24 + 6 unequal charges on the sphere S² with the logarithmic repulsion −ln r

30 classical particles lie on the unit sphere in ℝ³: 24 of kind A with charge q = 1 and 6 of kind B with charge q = 2. A pair at chord distance r has the energy qq′ times −ln r. Enclose the lowest total energy E₀.

Bounds are rounded outwards (lower ones down, upper ones up). Unless stated otherwise, gaps come from the printed bounds.

With t = x·y = 1 − r²/2, two unit charges have f(t) = −½ ln(2 − 2t). The zonal polynomials of S² are P₁ = t, P₂ = (3t² − 1)/2, P₃ = (5t³ − 3t)/2, P₄ = (35t⁴ − 30t² + 3)/8, … By the addition theorem, Σ_ij z_i z_j P_k(t_ij) ≥ 0 for any weights z.

First take z = q. Then any h = Σ c_k P_k ≤ f with c₁, c₂, … ≥ 0 gives E₀ ≥ [1296c₀ − 48h(1)]/2, as Σq = 36 and Σq² = 48. That is the Delsarte–Yudin problem for M = 27 equal particles. If their low multipoles vanished, a particle's partners would have Σ t^j = M⟨t^j⟩ − 1, with the uniform average ⟨t^j⟩, that is −1, 8, −1, 4.4, −1, 2.8571, … The best h of degree m touches f at the nodes t of their Gauss or Radau rule, with weights w, and proves 24 Σ w f. The table skips some m, and uses the unrounded t and w.
m | t (w) | f(t) | lower bound
1 | −1/26 (26) | −0.3654 | −228.1
2 | −1 (6.47), 7/25 (19.53) | −0.6931, −0.1823 | −193.1
3 | −0.597 (12.88), 0.510 (13.12) | −0.5806, 0.01001 | −176.4
4 | −1 (2.84), −0.327 (13.14), 0.612 (10.02) | −0.6931, −0.4879, 0.1272 | −170.56
5 | −0.789 (7.02), −0.062 (11.32), 0.684 (7.66) | −0.6374, −0.3765, 0.2296 | −167.50
8 | −1 (0.72), −0.802 (4.48), −0.355 (7.33), 0.226 (7.88), 0.741 (5.59) | −0.6931, −0.6411, −0.4984, −0.2186, 0.3287 | −165.892

A single h touches f at the same t for all pairs, whatever their charges. Instead give pairs of the kinds a and b their own h_ab = c_ab + Σ G_k[a, b] P_k ≤ f. If the matrices G_k are positive semidefinite, each multipole term T_k = ½ Σ_ij q_i q_j G_k[a_i, a_j] P_k(t_ij) is nonnegative, and E is a constant plus Σ_pairs qq′(f − h_ab) + Σ T_k. A certificate of degree 4, checked in interval arithmetic, is
h_AA = −0.23049 + 0.6613 P₁ + 0.2819 P₂ + 0.1317 P₃ + 0.0484 P₄
h_AB = −0.23239 + 0.6492 P₁ + 0.2667 P₂ + 0.1149 P₃ + 0.0366 P₄
h_BB = −0.23535 + 0.6374 P₁ + 0.2524 P₂ + 0.1005 P₃ + 0.0277 P₄
The G_k pass an exact positivity test, with determinants 5.2×10⁻⁵, 2.3×10⁻⁵, 3.4×10⁻⁵, 1.1×10⁻⁶. The constant is qq′c_ab for each pair, less ½q² Σ_k G_k[a, a] for each particle:
E₀ ≥ 276 × (−0.23049) + 288 × (−0.23239) + 60 × (−0.23535) − 12 × 1.1233 − 12 × 1.018 = −170.36016.

Semidefinite programs give the best certificates. The middle columns are the dual optimum's nearest shell with at least 0.05 partners, as t (partners), and are uncertified.
degree | A around A | A around B | B around B | lower bound | seconds
1 | −0.019 (23) | −0.049 (24) | −0.08 (5) | −228.0 | 0.07
2 | 0.307 (17.67) | 0.265 (17.21) | 0.221 (4.21) | −193.0 | 0.1
4 | 0.649 (9.63) | 0.589 (7.47) | 0.526 (3.09) | −170.34 | 0.2
6 | 0.766 (6.02) | 0.682 (4.83) | 0.597 (2.52) | −165.989 | 0.3
9 | 0.803 (4.08) | 0.712 (5.68) | 0.598 (1.15) | −165.2063 | 0.4
15 | 0.805 (3.92) | 0.716 (5.81) | 0.613 (0.82) | −165.1705 | 0.8
24 | 0.805 (3.79) | 0.716 (6.2) | 0.612 (0.5) | −165.1693 | 1.6

The best of 800 numerical descents (point group Cs) has its nearest pairs in these ranges (up to four in a row).
pairs | t (partners) | energy of all such pairs
A around A | 0.83 to 0.7 (4.42), 0.59 (0.08), 0.52 to −1 (18.5) | −59.55368
A around B | 0.74 to 0.64 (4), 0.34 to 0.19 (4.67), 0.12 to −0.5 (9), −0.57 to −0.82 (4.67) | −93.89493
B around B | 0.63 to 0.6 (2.33), 0.04 (0.67), −0.04 (0.33), −0.24 (0.67) | −11.66427
So −165.1693 ≤ E₀ ≤ −165.1128. Relative to the correlation energy (the 44.59 saved over random positions), the gap is 1.7% with a single h of degree 8, and with matrices 141% at degree 1, 63% at 2, 12% at 4, 2.0% at 6, 0.21% at 9, 0.13% at 15 and 0.13% at 24.

From unrounded values, the last gap comes from f − h on AA pairs (30%), f − h on AB pairs (11%), T₉ (10%), T₈ (8%) and other terms, each no larger (41% in all). In the degree-24 certificate, the top eigenvectors of G₁, G₂, …, times the charges, weight a B 1.94, 1.83, 1.66, 1.43, 1.13, 0.77, 0.3 times as much as an A, against the charge ratio 2.